Two electrons and a fixed charge of −1 in a cavity of radius 0.8: a lower bound from the local energy, built term by term

Electrons 1 and 2 move around a fixed centre of charge −1. Their distances from it are a and b, and from each other u, and ∇ acts on the coordinates of both. A hard wall confines them to a ≤ 0.8 and b ≤ 0.8. E is the ground-state energy. In atomic units
  H = −∇²/2 + V, with V = 1/a + 1/b + 1/u.
A large variational calculation gives E ≈ 23.3932 (computed). The task is to prove a lower bound without a basis set.

Use Hylleraas's coordinates s = a + b, t = a − b and u. Let p = ab, and let c = (a² + b² − u²)/(2ab) be the cosine of the angle at the centre. So V = 1/u + s/p, and the configurations are |t| ≤ u ≤ s, with a ≤ 0.8 and b ≤ 0.8. The lowest state is unique and has no nodes, so it is a function of s, t and u that is even in t. With Δ = ∇²,
  |∇s|² = 2, |∇t|² = 2, |∇u|² = 2, ∇s·∇t = 0, ∇s·∇u = s(1 − c)/u, ∇t·∇u = t(1 + c)/u, Δs = 2s/p, Δt = −2t/p, Δu = 4/u.

The local energy of φ = exp(−S) is
  W = Hφ/φ = V + ΔS/2 − |∇S|²/2.
For any state ψ of this form, integration by parts gives ⟨ψ|H − W|ψ⟩ = ∫|∇ψ − ψ∇φ/φ|²/2 ≥ 0, so E ≥ inf W (Barta's inequality). Here S must be finite inside the region. It may have cusps, but no kink across a surface, which would add a delta function to W. W is concave in the coefficients of S, so optimizing them is a convex problem with one constraint for each configuration, and only a few constraints are active. Adding a multiple of f to S changes W at the rate Δf/2 − ∇S·∇f. It can raise the best bound by at most its coefficient times the sum of these rates, weighted by the active constraints' Lagrange multipliers. Limits are for ε → 0⁺. Where W diverges, the constraint is that its leading coefficient is not negative, and the rates are those of that coefficient. The rates use the printed coefficients. Multipliers and optimized values are only computed. The multipliers add up to 1, apart from those where W diverges, and negligible ones are left out. “Proved” means that W ≥ the bound, with its denominators cleared, was verified rigorously for all configurations by Bernstein subdivision. Proved bounds are rounded down, and the gaps and their percentages come from the bounds and E as printed.

Start with S = αs + βu + γ(ln(0.64 − a²) + ln(0.64 − b²)), for which
  W = (2β + 1)/u − β² + (α + 1)s/p − 3γ/(0.64 − a²) − 2γa²/(0.64 − a²)² − 3γ/(0.64 − b²) − 2γb²/(0.64 − b²)² − (α − γa/(0.64 − a²) − γb/(0.64 − b²))² − (γb/(0.64 − b²) − γa/(0.64 − a²))² − βs(1 − c)(α − γa/(0.64 − a²) − γb/(0.64 − b²))/u − βt(1 + c)(γb/(0.64 − b²) − γa/(0.64 − a²))/u.
With γ = −1, β = −0.2 and α = 0.6, E ≥ 19.6 is proved, which leaves a gap of 3.8 to the computed E.
At the optimum, the active constraints are:
  (1) s = 0.86, t = 0, u = 0.63 (94° apart as seen from the centre): multiplier 1
  (2) s = 1.6 − ε, t = 0, u = ε (electrons 1 and 2 together, both at the wall): ε²W → −4γ² − 4γ, multiplier 2
Constraint (1) lies on t = 0, where
  W = −β²(s² − u²)/s² + 4(α + 1)/s + (2β + 1)/u − 600γ/(64 − 25s²) − 10000γs²/(64 − 25s²)² − (α + βu/s − 100γs/(64 − 25s²))².

Each new term comes from a scan of simple ones, with constants sized from the variational wave function. Every candidate in turn is added, with all the coefficients roughly optimized, and one is picked by how much of the gap it closes, with a penalty for a long Δf. The other candidates shown are sampled afterwards, favouring those that gain, but leaving out any that beat it or nearly tie. Pairs of the candidates shown are tried too, though some may be skipped. A pair is kept only if it looks clearly better than those tried that include the term picked and have no tiny coefficient. The search also tries dropping a term that it added earlier, or changing any constant in it. These tries are reported only when they are adopted.

Round 1. About 120 candidates are tried for a term δf, including these:
  f = su², Δf = 4s(4 − c) + 2su²/p.
  f = t²/(2 + s²), Δf = 4/(2 + s²) − 4t²/(p(2 + s²)) − 4t²/(2 + s²)² − 4s²t²/(p(2 + s²)²) + 16s²t²/(2 + s²)³.
  f = a⁴ + b⁴, Δf = 20a² + 20b².
  f = a² + b², Δf = 12.
  f = ln(1 + a) + ln(1 + b), Δf = 2/(a(1 + a)) − 1/(1 + a)² + 2/(b(1 + b)) − 1/(1 + b)².
With all the coefficients optimized again:
  f | rates at (1), (2) | weighted sum | best δ | bound
  su² | 3.5, 0 | 3.5 | 0.26 | 20.4
  t²/(2 + s²) | 0.73, 0 | 0.73 | 2.2 | 21.2
  a⁴ + b⁴ | 2.2, 0 | 2.2 | 1.2 | 21.5
  a² + b² | 2.0, 0 | 2 | 1.7 | 22.9
  ln(1 + a) + ln(1 + b) | −0.51, 0 | −0.51 | −5.1 | 22.1
Keep a² + b², so that S = αs + βu + γ(ln(0.64 − a²) + ln(0.64 − b²)) + δ(a² + b²).
With δ = 1.7, γ = −1, β = −0.2 and α = −0.9, E ≥ 22.91 is proved, which leaves a gap of 0.48.
At the optimum, the active constraints are:
  (1) s = 0.64, t = 0.22, u = 0.64 (in line on opposite sides of the centre): multiplier 0.6
  (2) s = 1.18, t = 0, u = 0.56 (57° apart as seen from the centre): multiplier 0.4
  (3) s = 1.6 − ε, t = 0, u = ε (electrons 1 and 2 together, both at the wall): ε²W → −4γ² − 4γ, multiplier 1

Round 2. About 110 candidates are tried for a term ηf, including these:
  f = u²/(3 + s), Δf = 12/(3 + s) − 4s(1 − c)/(3 + s)² − 2su²/(p(3 + s)²) + 4u²/(3 + s)³.
  f = ln(0.5 + u), Δf = 4/(u(0.5 + u)) − 2/(0.5 + u)².
  f = 1/(2 + s + u), Δf = −4/(u(2 + s + u)²) − 2s/(p(2 + s + u)²) + 8/(2 + s + u)³ + 4s(1 − c)/(u(2 + s + u)³).
  f = u²/s, Δf = 4(2 + c)/s + 4u²/s³ − 2u²/(sp).
  f = t²/(3 + s), Δf = 4/(3 + s) − 4t²/(p(3 + s)) − 2st²/(p(3 + s)²) + 4t²/(3 + s)³.
  f = su².
  f = st²/(s² + t²), Δf = 4s(s⁴ − 10s²t² + 5t⁴)/((s² + t²)²(s² − t²)).
With all the coefficients optimized again:
  f | rates at (1), (2), (3) | weighted sum | best η | bound
  u²/(3 + s) | 0.43, 0.30, 0 | 0.38 | 0.38 | 23.05
  ln(0.5 + u) | −0.28, −1.8, 0 | −0.89 | −0.24 | 23.11
  1/(2 + s + u) | −0.24, 0.66, 0 | 0.12 | 0.60 | 22.96
  u²/s | −3.4, 2.0, 0 | −1.2 | −0.041 | 22.96
  t²/(3 + s) | 0.0068, 0.48, 0 | 0.20 | 0.13 | 22.94
  su² | 6.1, 0.11, 0 | 3.7 | 0.039 | 23.01
  st²/(s² + t²) | −1.17, 1.69, 0 | −0.026 | no gain (meaning under about 1% of what is left to gain)
Keep ln(0.5 + u), so that S = αs + βu + γ(ln(0.64 − a²) + ln(0.64 − b²)) + δ(a² + b²) + η ln(0.5 + u).
With η = −0.24, δ = 1.69, γ = −1, β = −0.02 and α = −0.88, E ≥ 23.1 is proved, which leaves a gap of 0.29.
At the optimum, the active constraints are:
  (1) s = 1.125, t = 0, u = 0.755 (84° apart as seen from the centre): multiplier 0.6
  (2) s = 0.47, t = 0, u = 0.47 (in line on opposite sides of the centre): multiplier 0.4
  (3) s = 1.6 − ε, t = 0, u = ε (electrons 1 and 2 together, both at the wall): ε²W → −4γ² − 4γ, multiplier 1.1
  (4) s = 1.1, t = 0, u = ε (electrons 1 and 2 together): εW → 2β + 4η + 1, multiplier 0.21
Constraint (2) lies on s = u, t = 0, where
  W = (4α + 2β + 5)/u + 6δ + 2η/(u(0.5 + u)) − η/(0.5 + u)² − 600γ/(64 − 25u²) − 10000γu²/(64 − 25u²)² − (α + β + δu + η/(0.5 + u) − 100γu/(64 − 25u²))².

Round 3. About 110 candidates are tried for a term ζf, including these:
  f = t²/(3 + s)³, Δf = 4/(3 + s)³ − 4t²/(p(3 + s)³) − 6st²/(p(3 + s)⁴) + 24t²/(3 + s)⁵.
  f = ln(0.3 + s²), Δf = 4/(0.3 + s²) + 4s²/(p(0.3 + s²)) − 8s²/(0.3 + s²)².
  f = t²/(0.2 + u), Δf = 4/(0.2 + u) − 4t²/(p(0.2 + u)) − 4t²(2 + c)/(u(0.2 + u)²) + 4t²/(0.2 + u)³.
  f = s²t², Δf = 4s² + 4t².
With all the coefficients optimized again:
  f | rates at (1), (2), (3), (4) | weighted sum | best ζ | bound
  t²/(3 + s)³ | 0.028, 0.048, 0, 0 | 0.036 | 0.52 | 23.129
  ln(0.3 + s²) | −8.20, 14.3, 0, 0 | 0.8 | 0.038 | 23.136
  t²/(0.2 + u) | 2.1, 3.0, 0, 0 | 2.5 | 0.037 | 23.139
  s²t² | 2.5, 0.44, 0, 0 | 1.7 | 0.091 | 23.171
Keep s²t², so that S = αs + βu + γ(ln(0.64 − a²) + ln(0.64 − b²)) + δ(a² + b²) + η ln(0.5 + u) + ζs²t².
With ζ = 0.09, η = −0.2, δ = 1.64, γ = −1, β = −0.086 and α = −0.82, E ≥ 23.16 is proved, which leaves a gap of 0.23.
At the optimum, the active constraints are:
  (1) s = 0.81, t = 0.325, u = 0.81 (in line on opposite sides of the centre): multiplier 0.66
  (2) s = 1.18, t = 0, u = 0.24 (23° apart as seen from the centre): multiplier 0.2
  (3) s = 0.57, t = 0, u = 0.57 (in line on opposite sides of the centre): multiplier 0.14
  (4) s = 1.6 − ε, t = 0, u = ε (electrons 1 and 2 together, both at the wall): ε²W → −4γ² − 4γ, multiplier 0.99

Round 4. About 100 candidates are tried for a term κf, including these:
  f = s²u, Δf = 4s²(2 − c)/u + 4u + 4s²u/p.
  f = u²/s.
  f = t⁴/(0.3 + s)³, Δf = 24t²/(0.3 + s)³ − 8t⁴/(p(0.3 + s)³) − 6st⁴/(p(0.3 + s)⁴) + 24t⁴/(0.3 + s)⁵.
  f = ln(2 + s²), Δf = 4/(2 + s²) + 4s²/(p(2 + s²)) − 8s²/(2 + s²)².
With all the coefficients optimized again:
  f | rates at (1), (2), (3), (4) | weighted sum | best κ | bound
  s²u | 4.4, 7.3, 7.4, 0 | 5.4 | 0.030 | 23.236
  u²/s | −5.9, 4.7, −1.7, 0 | −3.2 | −0.032 | 23.227
  t⁴/(0.3 + s)³ | 0.36, 0, 0, 0 | 0.24 | 0.072 | 23.185
  ln(2 + s²) | 0.94, −4.6, 3.2, 0 | 0.15 | 0.11 | 23.181
Keep s²u, so that S = αs + βu + γ(ln(0.64 − a²) + ln(0.64 − b²)) + δ(a² + b²) + η ln(0.5 + u) + ζs²t² + κs²u.
With κ = 0.03, ζ = 0.12, η = −0.19, δ = 1.6, γ = −1, β = −0.12 and α = −0.803, E ≥ 23.233 is proved, which leaves a gap of 0.16.
At the optimum, the active constraints are:
  (1) s = 0.52, t = 0, u = 0.5 (148° apart as seen from the centre): multiplier 0.39
  (2) s = 1.068, t = 0.003, u = 0.555 (63° apart as seen from the centre): multiplier 0.38
  (3) s = 0.994, t = 0.344, u = 0.924 (134° apart as seen from the centre): multiplier 0.23
  (4) s = 1.6 − ε, t = 0, u = ε (electrons 1 and 2 together, both at the wall): ε²W → −4γ² − 4γ, multiplier 0.57
  (5) s = ε + ε², t = 0, u = ε² (both at the centre, in the same direction from the centre): ε²W → 2β + 4η + 1, multiplier 0.2

Round 5. About 100 candidates are tried for a term νf, including these:
  f = t²/(0.3 + s)³, Δf = 4/(0.3 + s)³ − 4t²/(p(0.3 + s)³) − 6st²/(p(0.3 + s)⁴) + 24t²/(0.3 + s)⁵.
  f = (s² + t²)², Δf = 64(s² + t²).
  f = ln(0.3 + s² + t²), Δf = 80(9 + 20s² + 20t²)/(3 + 10s² + 10t²)².
  f = t²/(s + u), Δf = 4/(s + u) − 4t²/(p(s + u)) − 4t²(2 + c)/(u(s + u)²) − 2st²/(p(s + u)²) + 4st²(1 − c)/(u(s + u)³) + 8t²/(s + u)³.
  f = t²/(0.3 + s²), Δf = 4/(0.3 + s²) − 4t²/(p(0.3 + s²)) − 4t²/(0.3 + s²)² − 4s²t²/(p(0.3 + s²)²) + 16s²t²/(0.3 + s²)³.
  f = a⁴ + b⁴.
One more from the sample is left out, because its weighted sum of rates is unreliable.
With all the coefficients optimized again:
  f | rates at (1), (2), (3), (4), (5) | weighted sum | best ν | bound
  t²/(0.3 + s)³ | 3.6, 0.78, −0.78, 0, 0 | 1.5 | 0.036 | 23.288
  (s² + t²)² | 7.9, −0.66, −17, 0, 0 | −1.1 | −0.0040 | 23.238
  ln(0.3 + s² + t²) | 15.3, −5.18, −10.6, 0, 0 | 1.6 | 0.031 | 23.277
  t²/(s + u) | 2.0, 1.2, −1.5, 0, 0 | 0.89 | 0.063 | 23.279
  t²/(0.3 + s²) | 3.5, 1.4, −2.0, 0, 0 | 1.4 | 0.041 | 23.281
  a⁴ + b⁴ | 1.26, 1.06, −4.51, 0, 0 | −0.14 | −0.031 | 23.238
Keep t²/(0.3 + s)³, so that S = αs + βu + γ(ln(0.64 − a²) + ln(0.64 − b²)) + δ(a² + b²) + η ln(0.5 + u) + ζs²t² + κs²u + νt²/(0.3 + s)³.
With ν = 0.036, κ = 0.037, ζ = 0.11, η = −0.186, δ = 1.6, γ = −1, β = −0.128 and α = −0.818, E ≥ 23.287 is proved, which leaves a gap of 0.11.

So far, S = −0.818s − 0.128u − (ln(0.64 − a²) + ln(0.64 − b²)) + 1.6(a² + b²) − 0.186 ln(0.5 + u) + 0.11s²t² + 0.037s²u + 0.036t²/(0.3 + s)³
gives E ≥ 23.287. The gap is 2.8% of the first one. Optimized, all the terms give 23.288, and leaving out one that was added earlier would give:
  without a² + b²: 21.82
  without ln(0.5 + u): 23.17
  without s²t²: 23.13
  without s²u: 23.17

The search went further. Those steps are left out, as each gained little or was not proved, but they did lead to a better bound. The best one proved is E ≥ 23.299, which leaves a gap of 0.094, and comes from
  S = −0.828s − 0.216u − (ln(0.64 − a²) + ln(0.64 − b²)) + 1.623(a² + b²) − 0.14 ln(0.5 + u) + 0.115s²t² + 0.033s²u + 0.035t²/(0.3 + s)³ + 0.05su²/(0.3 + s² + t²).